Which operators carry a lower bound: 5 electrons in 5 orbitals of the radical [C]1=CO1

The radical C₂HO (SMILES [C]1=CO1, with its heavy atoms numbered from the left). Bond lengths in Å: C1–C2 1.34; C2–O 1.35; C1–O 1.47. We keep 5 electrons in 5 localized ROHF/6-31G orbitals of the doublet, and freeze the other 16. Filled in the mean field: 1 = π(C1–C2–O), 2 = sp(C1). Half filled: 3 = p(C1) + p(C2) − p(O). Empty: 4 = π*(C1–C2), 5 = outer p(O). Outer orbitals lie beyond the valence shells.

Let a_p and b_p remove an up and a down electron from orbital p, and E_pq = a_p†a_q + b_p†b_q. Then H = Σ h_pq E_pq + ½ Σ (pq|rs) (E_pq E_rs − δ_qr E_ps) is defined by these rounded integrals, with h_pq = h_qp and (pq|rs) = (qp|rs) = (rs|pq). Any others are set to zero. That can drop small repulsion integrals, apart from their mean field, which we add to h. With that and the rounding, this H is only a model of the active space. Energies are in millihartree.
h11 = −2151, h22 = −2108, h33 = −1832, h44 = −1776, h55 = −745, h13 = 101, h14 = −121, h15 = 177, h34 = −144, h35 = −73, h45 = 39
(11|11) = 500, (11|22) = 318, (11|33) = 482, (11|44) = 385, (11|55) = 478, (22|22) = 655, (22|33) = 317, (22|44) = 488, (22|55) = 275, (33|33) = 479, (33|44) = 388, (33|55) = 457, (44|44) = 517, (44|55) = 319, (55|55) = 513
(12|12) = 12, (13|13) = 158, (14|14) = 62, (15|15) = 73, (23|23) = 14, (24|24) = 72, (25|25) = 3, (34|34) = 71, (35|35) = 77, (45|45) = 15
(11|13) = −92, (11|14) = −20, (11|15) = −78, (11|34) = −12, (11|35) = 69, (11|45) = 12, (22|13) = 38, (22|14) = 93, (22|15) = −29, (22|34) = 96, (22|35) = −12, (22|45) = −37, (33|13) = −73, (33|14) = −26, (33|15) = −87, (33|34) = −21, (33|35) = 65, (33|45) = 15, (44|13) = 66, (44|14) = 37, (44|15) = −39, (44|34) = 33, (44|35) = −19, (44|45) = −13, (55|13) = −141, (55|14) = −15, (55|15) = −73, (55|34) = −3, (55|35) = 88, (55|45) = 10
(12|23) = 12, (12|24) = 28, (12|25) = −4, (13|14) = −7, (13|15) = 45, (13|34) = −21, (13|35) = −85, (14|15) = 7, (14|34) = 65, (14|45) = −23, (15|34) = 3, (15|35) = −57, (15|45) = −6, (23|24) = 30, (23|25) = −4, (24|25) = −10, (34|35) = 9, (34|45) = −27

E₀ is the lowest energy of this finite-basis H for 5 electrons with total spin 1/2. ⟨H⟩ is linear in the moments γ_pq = ⟨E_pq⟩ and Γ(pq|rs) = ⟨E_pq E_rs⟩ − δ_qr γ_ps, the spin-free one- and two-electron reduced density matrices (RDMs). As H is real, we can take the state to be real, with γ_pq = γ_qp and Γ(pq|rs) = Γ(rs|pq) = Γ(qp|sr). Minimizing ⟨H⟩ over all values of the moments that meet a chosen set of necessary conditions is a semidefinite program, and gives a lower bound (the variational 2-RDM method, or bootstrap).

Our operators are the excitations E_pq, the triplet excitations M_pq = √6 b_p†a_q, the singlet pairs S_pq = b_q a_p + b_p a_q, the triplet pairs T_pq = √6 a_q a_p, the hole pairs S† and T†, and c_p = √2 a_p and c†. The square roots only clear fractions. Averaging a state over all directions of its spin leaves γ and Γ unchanged, so we always do so, for trial states too. Then γ and Γ determine the averages of our operators' products. Normal ordering gives
⟨E_pq†E_rs⟩ = δ_pr γ_qs + Γ(qp|rs)
⟨M_pq†M_rs⟩ = 3δ_pr γ_qs − Γ(qp|rs) − 2Γ(qs|rp)
⟨S_pq†S_rs⟩ = Γ(pr|qs) + Γ(ps|qr)
⟨T_pq†T_rs⟩ = Γ(pr|qs) − Γ(ps|qr)
For holes, add 2δ_pq w_rs + 2δ_rs w_pq − δ_ps w_rq − δ_rq w_ps to each Γ(pq|rs), where w = δ − γ.

The N-representability conditions that we impose are:
- Sum rules, two for the number of electrons and one for the total spin: R = Σ γ_pp − 5, R_pq = Σ_r Γ(pq|rr) − 4γ_pq and V = Σ Γ(pq|qp) + 4 are zero.
- Box bounds: 0 ≤ γ_pp ≤ 2, 0 ≤ Γ(pp|qq) ≤ 4, and any other γ is within ±1 and Γ within ±2.
- ⟨A†A⟩ ≥ 0 for each single operator A above.
- The square O†O has ⟨O†O⟩ ≥ 0 for every real combination O of the operators in a chosen basis, so that their moment matrix ⟨A†B⟩ is positive semidefinite. It has a block for each type of operator, and the constant 1 counts as type E. Complete blocks give the P (S, T), Q (S†, T†) and G (E, M) conditions.

This H is small enough to diagonalize, so we do that first. To make a trial state, we take the main kets of the exact lowest state, and optimize and round their amplitudes. This trial state, which we don't normalize, gives an upper bound. In its kets, pq creates the singlet pair a_p†b_q† + a_q†b_p†, pp creates a_p†b_p†, and a lone p creates a_p†.
ψ = 100|11 22 3⟩ − 10|11 44 3⟩ + 8|22 44 1⟩ − 7|22 44 3⟩ + 6|11 33 4⟩ − 3|11 22 4⟩ + 3|13 22 5⟩ + 3|22 33 5⟩ − 3|22 34 1⟩ − 3|22 35 1⟩ − 3|22 55 3⟩ + 2|13 22 4⟩ − 2|22 55 1⟩ + |11 45 3⟩ − |22 33 4⟩ − |22 45 3⟩
Its energy is U ≈ −6552.759, and its correlation energy, counted from its first ket, is 32. The orbitals hold 1.97, 1.97, 1.00, 0.05 and 0.01 electrons. By the gap we mean U minus the lower bound, and by a gain or loss a rise or fall of the lower bound. We also use E₀ to judge our progress and decide when to stop.

We start with all 111 operators in the basis. The bound is then −6559.98, and the gap is 7.22. Adding the T1 and T2 conditions as well, ⟨O†O + OO†⟩ ≥ 0 for every cubic O, would leave 1.228. The question is which of our operators the bound needs, if we let the gap grow to a limit of about 22. Choices are made before rounding, and ties or very near ties are broken arbitrarily. Gains, losses and computed bounds follow from the rounded gaps, so a very small gain or loss shows as zero. Moments, matrix entries, weights and other diagnostics are each rounded from unrounded values, so they can disagree in the last digits, or show as zero when small. Numbers are computed in floating point unless they are called proved. Proved bounds are rounded outwards, and the windows between them come from the printed numbers, as do percentages. By the minimizer we mean the optimal moments, taken near their analytic centre if they aren't unique.

Leaving aside the smallest blocks:
block | operators | gap without it | gap with no other block
E | 26 | 13.23 | 81.5
M | 25 | 10.06 | 799
S | 15 | 16.15 | 2375
S† | 15 | 32.4 | 2421
T | 10 | 9.51 | 9551
T† | 10 | 7.78 | 8581

The dual solution is a certificate: it writes ⟨H⟩ as the bound plus nonnegative terms, such as weighted squares. A term's slack is its value in ψ, so the slacks add up to the gap and show where the bound, or ψ, falls short. In a tight certificate, an operator's square can therefore have a large weight only if the operator nearly annihilates ψ. A certificate's split into squares isn't unique, so squares that we quote in different places can come from different splits.

These are some of the certificate's main squares:
weight | operator | slack
284 | S15 − 0.74 S35 − 0.25 S55 − 0.14 S33 + … | 0.2
168 | S13† − 0.32 S33† − 0.32 S11† − 0.2 S14† + … | 0.4
121 | E14 + 0.52 E22 + 0.36 E44 − 1.15 + … | 0.8
110 | M15 − 0.67 M35 − 0.31 M55 + 0.13 M14 + … | 0.5
87 | S22† + 0.16 S14† + 0.15 S34† + 0.11 S44† + … | 0.3
70 | S44 + 0.26 S33 − 0.25 S45 + 0.19 S13 + … | 0.4
Since S15 takes an electron from the nearly empty outer p(O), it nearly annihilates ψ, and its square averages to only 0.0006 there.
Since S13† puts an electron into the nearly full π(C1–C2–O), it nearly annihilates ψ, and its square averages to only 0.025 there.
To see why S22† and S44† go together, note that S22†|11 44 3⟩ = S44†|11 22 3⟩. These kets have amplitudes −10 and 100 in ψ, so they cancel in S22† + 0.1 S44†. Its square averages to 0.015 in ψ, against 0.053 for S22† alone.

Losses from leaving out sum rules instead: the R_pp → 0.05; the other R_pq → 0.00; the spin rules → 0.09; all but R → 0.27.

We first remove the whole of blocks c and c†, which leaves a gap of 7.22. We then try removing each operator in turn, and drop E12, E13, E21, E23, E24, E25, E32, E42, E52, E53, E54, E55, M12, M21, M23, M24, M25, M32, M42, M52, M54, S12, S23, S24, S25, T12, T14, T23, T24, T25, T45, T12† and T45†, which add little. That leaves a gap of 7.30. From here we remove one operator at a time. Removing an operator is like adding an infinite ε to its diagonal entry in the moment matrix. As ε grows, the bound falls at the rate Z, the operator's diagonal entry in the certificate's Gram matrix. But Z shrinks as other operators take over, at first over the range r = −Z/(dZ/dε). So Zr is a rough guide to the loss. It is usually too low, and far too low if the others can't take over fully. One extra solve gives Z and r for every operator, from the interior-point solver's Hessian on the central path at a barrier weight of gap/200. The first time, we try every removal by solving again. After that we try the four with the least Zr, five at random, and those that lost least when last tried. We take the one that loses least, and the tables show it with a random sample of the others that we tried.

Next we remove these, with the gap after each: T25† → 7.33; T35† → 7.37.

With 66 operators left, the gap is 7.37. We try 9 removals, and show 8.
operator | Z | r | Zr | loss
E33 | 11 | 0.0059 | 0.065 | 0.08
E35 | 52 | 0.0050 | 0.26 | 0.70
M33 | 0.61 | 1.1 | 0.67 | 1.10
S13† | 179 | 0.21 | 38 | 50.7
S33† | 27 | 0.42 | 11 | 54.5
T34 | 0.60 | 0.13 | 0.078 | 0.08
T15† | 0.94 | 0.060 | 0.056 | 0.05
T24† | 11 | 0.018 | 0.20 | 0.10
We remove T15†, which puts a triplet pair into π(C1–C2–O) and outer p(O).
The new minimizer has γ44 = 0.057 (0.050 in ψ) and Γ(11|34) = −0.040 (−0.052 in ψ; coefficient −24 in ⟨H⟩, counting every term with this moment). For A = T14†, B = T13†, C = T15† and D = T34†,
⟨A†A⟩ = 6 − 3γ11 − 3γ44 + Γ(11|44) − Γ(14|41) = 0.0070
⟨A†B⟩ = −3γ34 + Γ(11|34) − Γ(13|41) = 0.0118, ⟨B†B⟩ = 6 − 3γ11 − 3γ33 + Γ(11|33) − Γ(13|31) = 0.038
⟨A†C⟩ = −3γ45 + Γ(11|45) − Γ(14|51) = −0.0130, ⟨B†C⟩ = −3γ35 + Γ(11|35) − Γ(13|51) = −0.009, ⟨C†C⟩ = 6 − 3γ11 − 3γ55 + Γ(11|55) − Γ(15|51) = 0.052
⟨A†D⟩ = −3γ13 + Γ(13|44) − Γ(14|43) = −0.070, ⟨B†D⟩ = 3γ14 + Γ(13|34) − Γ(14|33) = 0.083, ⟨C†D⟩ = Γ(13|54) − Γ(14|53) = 0.00, ⟨D†D⟩ = 6 − 3γ33 − 3γ44 + Γ(33|44) − Γ(34|43) = 2.93
So O = A − 0.3B + 0.2C + 0.03D has ⟨O†O⟩ = −0.0018, against 0.032 in ψ.

Next we remove these, with the gap after each: E11 → 7.47; T34 → 7.56; T23† → 7.69; T24† → 7.69.

With 61 operators left, the gap is 7.69. We try 12 removals, and show 8.
operator | Z | r | Zr | loss
M11 | 5.8 | 0.030 | 0.17 | 0.34
M13 | 5.1 | 0.022 | 0.11 | 0.30
M44 | 15 | 0.033 | 0.50 | 0.85
M53 | 0.088 | 1.5 | 0.13 | 0.23
M55 | 19 | 0.017 | 0.32 | 0.49
S44 | 54 | 0.079 | 4.3 | 24.3
S12† | 11 | 0.016 | 0.18 | 0.14
S25† | 3.3 | 0.044 | 0.15 | 0.22
We remove S12†, which puts a singlet pair into π(C1–C2–O) and sp(C1).
The new minimizer has Γ(13|22) = 0.04 (−0.01 in ψ; coefficient 76 in ⟨H⟩) and Γ(22|33) = 1.936 (1.960 in ψ). For A = S23†, B = S24† and C = S12†,
⟨A†A⟩ = 2 − γ22 − γ33 + Γ(22|33) + Γ(23|32) = 0
⟨A†B⟩ = −γ34 + Γ(22|34) + Γ(23|42) = 0.0001, ⟨B†B⟩ = 2 − γ22 − γ44 + Γ(22|44) + Γ(24|42) = 0.001
⟨A†C⟩ = −γ13 + Γ(12|23) + Γ(13|22) = 0.0050, ⟨B†C⟩ = −γ14 + Γ(12|24) + Γ(14|22) = −0.0059, ⟨C†C⟩ = 2 − γ11 − γ22 + Γ(11|22) + Γ(12|21) = 0.010
So O = A − 0.9B − 0.7C has ⟨O†O⟩ = −0.0089, against 0.023 in ψ.

With 60 operators left, the gap is 7.83. We try 9 removals, and show 5.
operator | Z | r | Zr | loss
E51 | 0.13 | 0.87 | 0.11 | 0.22
M41 | 0.16 | 2.3 | 0.37 | 0.55
S45 | 19 | 0.017 | 0.32 | 0.73
S11† | 58 | 0.10 | 5.8 | 51.4
S25† | 2.9 | 0.039 | 0.11 | 0.15
We remove S25†, which puts a singlet pair into sp(C1) and outer p(O).
The new minimizer has γ44 = 0.061 (0.050 in ψ) and Γ(22|44) = 0.046 (0.053 in ψ). For A = S24† and B = S25†,
⟨A†A⟩ = 2 − γ22 − γ44 + Γ(22|44) + Γ(24|42) = 0
⟨A†B⟩ = −γ45 + Γ(22|45) + Γ(24|52) = 0.0085, ⟨B†B⟩ = 2 − γ22 − γ55 + Γ(22|55) + Γ(25|52) = 0.036
So O = A − 0.2B has ⟨O†O⟩ = −0.0020, against 0.0039 in ψ.

Next we remove E51, which leaves a gap of 8.17.

With 58 operators left, the gap is 8.17. We try 10 removals, and show 6.
operator | Z | r | Zr | loss
E15 | 11 | 0.014 | 0.15 | 0.39
E31 | 0.66 | 0.23 | 0.15 | 0.19
E33 | 18 | 0.012 | 0.22 | 0.22
M34 | 1.7 | 0.068 | 0.12 | 0.18
M35 | 63 | 0.021 | 1.3 | 2.04
S15† | 5.7 | 0.024 | 0.14 | 0.28
We remove M34.
The new minimizer has γ22 = 1.961 (1.973 in ψ) and Γ(44|55) = 0.013 (0.000 in ψ). For A = M22, B = M45, C = M34 and D = M14,
⟨A†A⟩ = 3γ22 − 3Γ(22|22) = 0.0094
⟨A†B⟩ = −Γ(22|45) − 2Γ(24|52) = −0.0020, ⟨B†B⟩ = 3γ55 − 2Γ(44|55) − Γ(45|54) = 0.0169
⟨A†C⟩ = −Γ(22|34) − 2Γ(23|42) = −0.0141, ⟨B†C⟩ = −3Γ(34|54) = 0.0293, ⟨C†C⟩ = 3γ44 − 2Γ(33|44) − Γ(34|43) = 0.0885
⟨A†D⟩ = −2Γ(12|24) − Γ(14|22) = 0.0071, ⟨B†D⟩ = −3Γ(14|54) = 0.0010, ⟨C†D⟩ = −2Γ(13|44) − Γ(14|43) = 0.0449, ⟨D†D⟩ = 3γ44 − 2Γ(11|44) − Γ(14|41) = 0.088
So O = A − B + 0.7C − 0.4D has ⟨O†O⟩ = −0.0030, against 0.043 in ψ.

Next we remove these, with the gap after each: E33 → 8.49; E31 → 8.67.

With 55 operators left, the gap is 8.67. We try 12 removals, and show 8.
operator | Z | r | Zr | loss
E14 | 105 | 0.061 | 6.4 | 50.9
E15 | 15 | 0.029 | 0.44 | 2.94
M13 | 6.2 | 0.029 | 0.18 | 3.26
M53 | 0.090 | 1.7 | 0.15 | 0.24
S44 | 48 | 0.12 | 5.8 | 26.4
S14† | 22 | 0.0081 | 0.18 | 6.74
T15 | 77 | 0.015 | 1.2 | 2.42
T13† | 4.8 | 0.13 | 0.62 | 0.91
We remove M53. That makes S13 matter more: its loss rises from 10.85 to 18.11.

Next we remove T34†, which leaves a gap of 9.29.

With 53 operators left, the gap is 9.29. We try 9 removals, and show 8.
operator | Z | r | Zr | loss
M11 | 5.8 | 0.054 | 0.31 | 0.55
M13 | 7.1 | 0.024 | 0.17 | 3.07
M14 | 29 | 0.11 | 3.2 | 28.3
M45 | 7.6 | 0.039 | 0.30 | 40.9
S11† | 57 | 0.19 | 11 | 70.6
S15† | 7.7 | 0.031 | 0.24 | 0.65
S23† | 23 | 0.091 | 2.1 | 23.2
T14† | 35 | 0.049 | 1.7 | 0.67
We remove M11, which flips the spin in π(C1–C2–O).
The new minimizer has Γ(11|13) = 0.06 (0.00 in ψ; coefficient −184 in ⟨H⟩) and Γ(12|23) = −0.07 (0.00 in ψ; coefficient 24 in ⟨H⟩). For A = M11, B = M22 and C = M13,
⟨A†A⟩ = 3γ11 − 3Γ(11|11) = 0.020
⟨A†B⟩ = −Γ(11|22) − 2Γ(12|21) = 0.025, ⟨B†B⟩ = 3γ22 − 3Γ(22|22) = 0.009
⟨A†C⟩ = 3γ13 − 3Γ(11|13) = −0.025, ⟨B†C⟩ = −2Γ(12|23) − Γ(13|22) = 0.009, ⟨C†C⟩ = 3γ33 − 2Γ(11|33) − Γ(13|31) = 0.04
So O = A − B + 0.6C has ⟨O†O⟩ = −0.047, against 0.046 in ψ.

With 52 operators left, the gap is 9.84. We try 15 removals, and show 8.
operator | Z | r | Zr | loss
E14 | 92 | 0.092 | 8.5 | 57.5
E22 | 68 | 0.18 | 12 | 216.8
M41 | 0.33 | 3.9 | 1.3 | 2.21
M44 | 12 | 0.039 | 0.47 | 0.78
S44 | 49 | 0.13 | 6.4 | 26.9
S45 | 23 | 0.019 | 0.44 | 1.27
T13 | 0.23 | 2.4 | 0.55 | 0.92
T14† | 39 | 0.040 | 1.6 | 0.89
We remove M44, which flips the spin in π*(C1–C2).
The new minimizer has Γ(44|44) = 0.063 (0.041 in ψ) and Γ(14|45) = 0.031 (0.000 in ψ; coefficient −46 in ⟨H⟩). For A = M44, B = M45 and C = M15,
⟨A†A⟩ = 3γ44 − 3Γ(44|44) = 0
⟨A†B⟩ = 3γ45 − 3Γ(44|45) = 0.034, ⟨B†B⟩ = 3γ55 − 2Γ(44|55) − Γ(45|54) = 0.01
⟨A†C⟩ = −2Γ(14|45) − Γ(15|44) = −0.040, ⟨B†C⟩ = −2Γ(14|55) − Γ(15|54) = 0.00, ⟨C†C⟩ = 3γ55 − 2Γ(11|55) − Γ(15|51) = 0.04
So O = A − 0.6B + 0.5C has ⟨O†O⟩ = −0.067, against 0.023 in ψ.

Next we remove these, with the gap after each: T13† → 11.55; T14† → 11.55.

With 49 operators left, the gap is 11.55. We try 13 removals, and show 5.
operator | Z | r | Zr | loss
M31 | 0.37 | 2.5 | 0.93 | 2.02
M33 | 0.79 | 1.5 | 1.2 | 2.02
S22 | 0.91 | 2.0 | 1.8 | 3.00
T13 | 0.22 | 2.6 | 0.57 | 0.96
T35 | 82 | 0.071 | 5.8 | 3.25
We remove T13.
The new minimizer has Γ(13|35) = 0.160 (0.09 in ψ; coefficient −170 in ⟨H⟩), Γ(15|33) = −0.056 (0.00 in ψ; coefficient −174 in ⟨H⟩), Γ(35|53) = 0.007 (0.001 in ψ; coefficient 77 in ⟨H⟩), Γ(11|33) = 1.99, Γ(13|31) = −0.99 and Γ(33|55) = 0.007. For O = T35 − 0.1 T13,
⟨O†O⟩ = [Γ(33|55) − Γ(35|53)] + 0.01[Γ(11|33) − Γ(13|31)] − 0.2[Γ(13|35) − Γ(15|33)] = 0.0000 + 0.0298 − 0.0432 = −0.0134, against 0.020 in ψ.

With 48 operators left, the gap is 12.51. We try 12 removals, and show 5.
operator | Z | r | Zr | loss
E22 | 88 | 0.28 | 25 | 288
E45 | 20 | 0.023 | 0.46 | 1.20
S15 | 187 | 0.010 | 1.9 | 3.62
S14† | 43 | 0.023 | 1.0 | 10.73
S55† | 0.32 | 2.5 | 0.80 | 1.03
We remove S55†, which puts a singlet pair into outer p(O).
The new minimizer has Γ(11|13) = 0.04 (0.00 in ψ; coefficient −184 in ⟨H⟩). For A = S13†, B = S11†, C = S35† and D = S55†,
⟨A†A⟩ = 2 − γ11 − γ33 + Γ(11|33) + Γ(13|31) = 0.0400
⟨A†B⟩ = −2γ13 + 2Γ(11|13) = 0.02850, ⟨B†B⟩ = 4 − 4γ11 + 2Γ(11|11) = 0.0744
⟨A†C⟩ = −γ15 + Γ(13|35) + Γ(15|33) = 0.1306, ⟨B†C⟩ = 2Γ(13|15) = −0.0489, ⟨C†C⟩ = 2 − γ33 − γ55 + Γ(33|55) + Γ(35|53) = 0.998
⟨A†D⟩ = 2Γ(15|35) = 0.064, ⟨B†D⟩ = 2Γ(15|15) = −0.202, ⟨C†D⟩ = −2γ35 + 2Γ(35|55) = 0.018, ⟨D†D⟩ = 4 − 4γ55 + 2Γ(55|55) = 3.96
So O = A − 0.6B − 0.16C − 0.05D has ⟨O†O⟩ = −0.0014, against 0.012 in ψ.

Next we remove M43, which leaves a gap of 14.73.

With 46 operators left, the gap is 14.73. We try 8 removals, and show 7.
operator | Z | r | Zr | loss
E34 | 37 | 0.18 | 6.7 | 77.4
E35 | 19 | 0.046 | 0.87 | 4.04
E45 | 20 | 0.030 | 0.60 | 1.51
M41 | 0.26 | 3.4 | 0.88 | 1.15
M45 | 13 | 0.043 | 0.56 | 40.9
M51 | 0.44 | 3.7 | 1.6 | 1.49
S14† | 30 | 0.020 | 0.60 | 12.55
We remove M41, which moves an electron from π(C1–C2–O) to π*(C1–C2) and flips its spin.
The new minimizer has Γ(12|24) = −0.035 (−0.011 in ψ; coefficient 56 in ⟨H⟩) and γ22 = 1.941 (1.973 in ψ). For A = M14, B = M22, C = M33 and D = M41,
⟨A†A⟩ = 3γ44 − 2Γ(11|44) − Γ(14|41) = 0.104
⟨A†B⟩ = −2Γ(12|24) − Γ(14|22) = 0.061, ⟨B†B⟩ = 3γ22 − 3Γ(22|22) = 0.052
⟨A†C⟩ = −2Γ(13|34) − Γ(14|33) = −0.19, ⟨B†C⟩ = −Γ(22|33) − 2Γ(23|32) = 0.06, ⟨C†C⟩ = 3γ33 − 3Γ(33|33) = 2.97
⟨A†D⟩ = −3Γ(14|14) = 0.66, ⟨B†D⟩ = −2Γ(12|24) − Γ(14|22) = 0.06, ⟨C†D⟩ = −2Γ(13|34) − Γ(14|33) = −0.19, ⟨D†D⟩ = 3γ11 − 2Γ(11|44) − Γ(14|41) = 5.73
So O = A − 0.8B + 0.1C − 0.1D has ⟨O†O⟩ = −0.040, against 0.034 in ψ.

With 45 operators left, the gap is 15.88. We try 10 removals, and show 7.
operator | Z | r | Zr | loss
E34 | 35 | 0.19 | 6.7 | 76.8
E43 | 3.4 | 0.66 | 2.2 | 3.74
E45 | 16 | 0.027 | 0.43 | 1.35
M31 | 0.38 | 2.1 | 0.80 | 1.79
M45 | 12 | 0.037 | 0.44 | 40.6
M51 | 0.46 | 3.7 | 1.7 | 1.67
S24† | 66 | 0.021 | 1.4 | 128.5
We remove E45, which moves an electron from outer p(O) to π*(C1–C2).
The new minimizer has Γ(35|54) = −0.023 (0.000 in ψ; coefficient 0 in ⟨H⟩) and Γ(22|45) = 0.05 (0.01 in ψ; coefficient −74 in ⟨H⟩). For A = E45, B = E35, C = E22 and D = 1,
⟨A†A⟩ = γ55 + Γ(45|54) = 0.005
⟨A†B⟩ = Γ(35|54) = −0.023, ⟨B†B⟩ = γ55 + Γ(35|53) = 0.029
⟨A†C⟩ = Γ(22|45) = 0.048, ⟨B†C⟩ = Γ(22|35) = 0.009, ⟨C†C⟩ = γ22 + Γ(22|22) = 3.84
⟨A†D⟩ = γ45 = −0.001, ⟨B†D⟩ = γ35 = −0.004, ⟨C†D⟩ = γ22 = 1.931, ⟨D†D⟩ = 1
So O = A + 0.5B − 0.3C + 0.5D has ⟨O†O⟩ = −0.029, against 0.022 in ψ.

With 44 operators left, the gap is 17.23. We try 11 removals, and show 5.
operator | Z | r | Zr | loss
M33 | 0.83 | 1.9 | 1.6 | 2.62
M45 | 16 | 0.035 | 0.56 | 41.8
S22 | 0.88 | 2.3 | 2.0 | 9.59
S55 | 126 | 0.066 | 8.3 | 205.2
S45† | 0.38 | 2.3 | 0.87 | 1.57
We remove S45†, which puts a singlet pair into π*(C1–C2) and outer p(O). That makes S22 matter more: its loss rises from 9.59 to 47.9.

With 43 operators left, the gap is 18.80. We try 13 removals, and show 9.
operator | Z | r | Zr | loss
E35 | 41 | 0.16 | 6.6 | 113.6
E44 | 28 | 0.34 | 10 | 19.6
M13 | 15 | 0.064 | 1.0 | 7.24
M15 | 65 | 0.050 | 3.3 | 3.55
M31 | 0.37 | 2.1 | 0.78 | 1.71
M35 | 55 | 0.054 | 3.0 | 19.9
M51 | 0.50 | 3.4 | 1.7 | 1.85
S33 | 12 | 0.42 | 5.0 | 173.5
T15 | 83 | 0.062 | 5.1 | 4.84
We remove M31. That makes S35† matter more: its loss rises from 7.89 to 16.1.

Next we remove M51, which leaves a gap of 21.38.

Every removal that we try now would take the gap past our limit, so we stop. A check of all the removals shows that the cheapest, of M33, would raise it to 23.71. We end with these 41 operators, for which the bound is −6574.14 and the gap is 21.38:
Block E: 1, E14, E15, E22, E34, E35, E41, E43, E44
Block M: M13, M14, M15, M22, M33, M35, M45, M55
Block S: all but S12, S23, S24 and S25
Block S†: all but S12†, S25†, S45† and S55†
Block T: T15, T35

Losses don't add. Two operators that can stand in for each other lose more together than the sum, and two that need each other lose less. We try a random 40 of the 492 pairs that share an orbital or a block. These are the three that lose most relative to the sum, the two that lose least, and three more at random:
A | B | without A | without B | without both
1 | E22 | 285 | 508 | 520
E15 | S15† | 69.0 | 37.8 | 186.5
M55 | S15 | 4.60 | 31.7 | 208.7
S44 | S44† | 148.6 | 11.5 | 389
S45 | S34† | 321 | 12.0 | 336
S11† | S33† | 382 | 228.4 | 416
S34† | S44† | 12.0 | 11.5 | 25.7
S35† | T35 | 15.5 | 3.49 | 22.0

The sum-of-squares certificate for the conditions that we chose, rounded to rational numbers and verified in exact arithmetic, proves E₀ ≥ −6574.14. These are some of its main squares:
weight | operator | slack
221 | S35 + 0.62 S55 + 0.21 S34 − 0.2 S13 + … | 1.5
188 | S13† − 0.33 S11† − 0.26 S33† + 0.26 S15† + … | 1.6
107 | E14 + 0.68 E22 + 0.4 E44 − 1.35 + … | 2.0
90 | S55 − 0.33 S34 + 0.2 S44 − 0.19 S14 + … | 1.3
84 | S22† + 0.15 S34† + 0.14 S14† + 0.14 S44† + … | 0.7
47 | S44 + 0.23 S13 + 0.23 S33 + 0.17 S34 + … | 1.0
Note that S35|22 35 1⟩ = −2 S13|11 22 3⟩ and S35|13 22 5⟩ = S13|11 22 3⟩. In ψ, |22 35 1⟩, |13 22 5⟩ and |11 22 3⟩ have amplitudes −3, 3 and 100, so they cancel in S35 − 0.09 S13. Its square averages to 0.0016 in ψ, against 0.010 for S35 alone.

With the trial state, we have proved −6574.14 ≤ E₀ ≤ −6552.75, a window of 21.39, or 67% of ψ's correlation energy. Our earlier diagonalization gave E₀ ≈ −6553.70, so the lower bound is off by 20.44 and the upper by 0.95.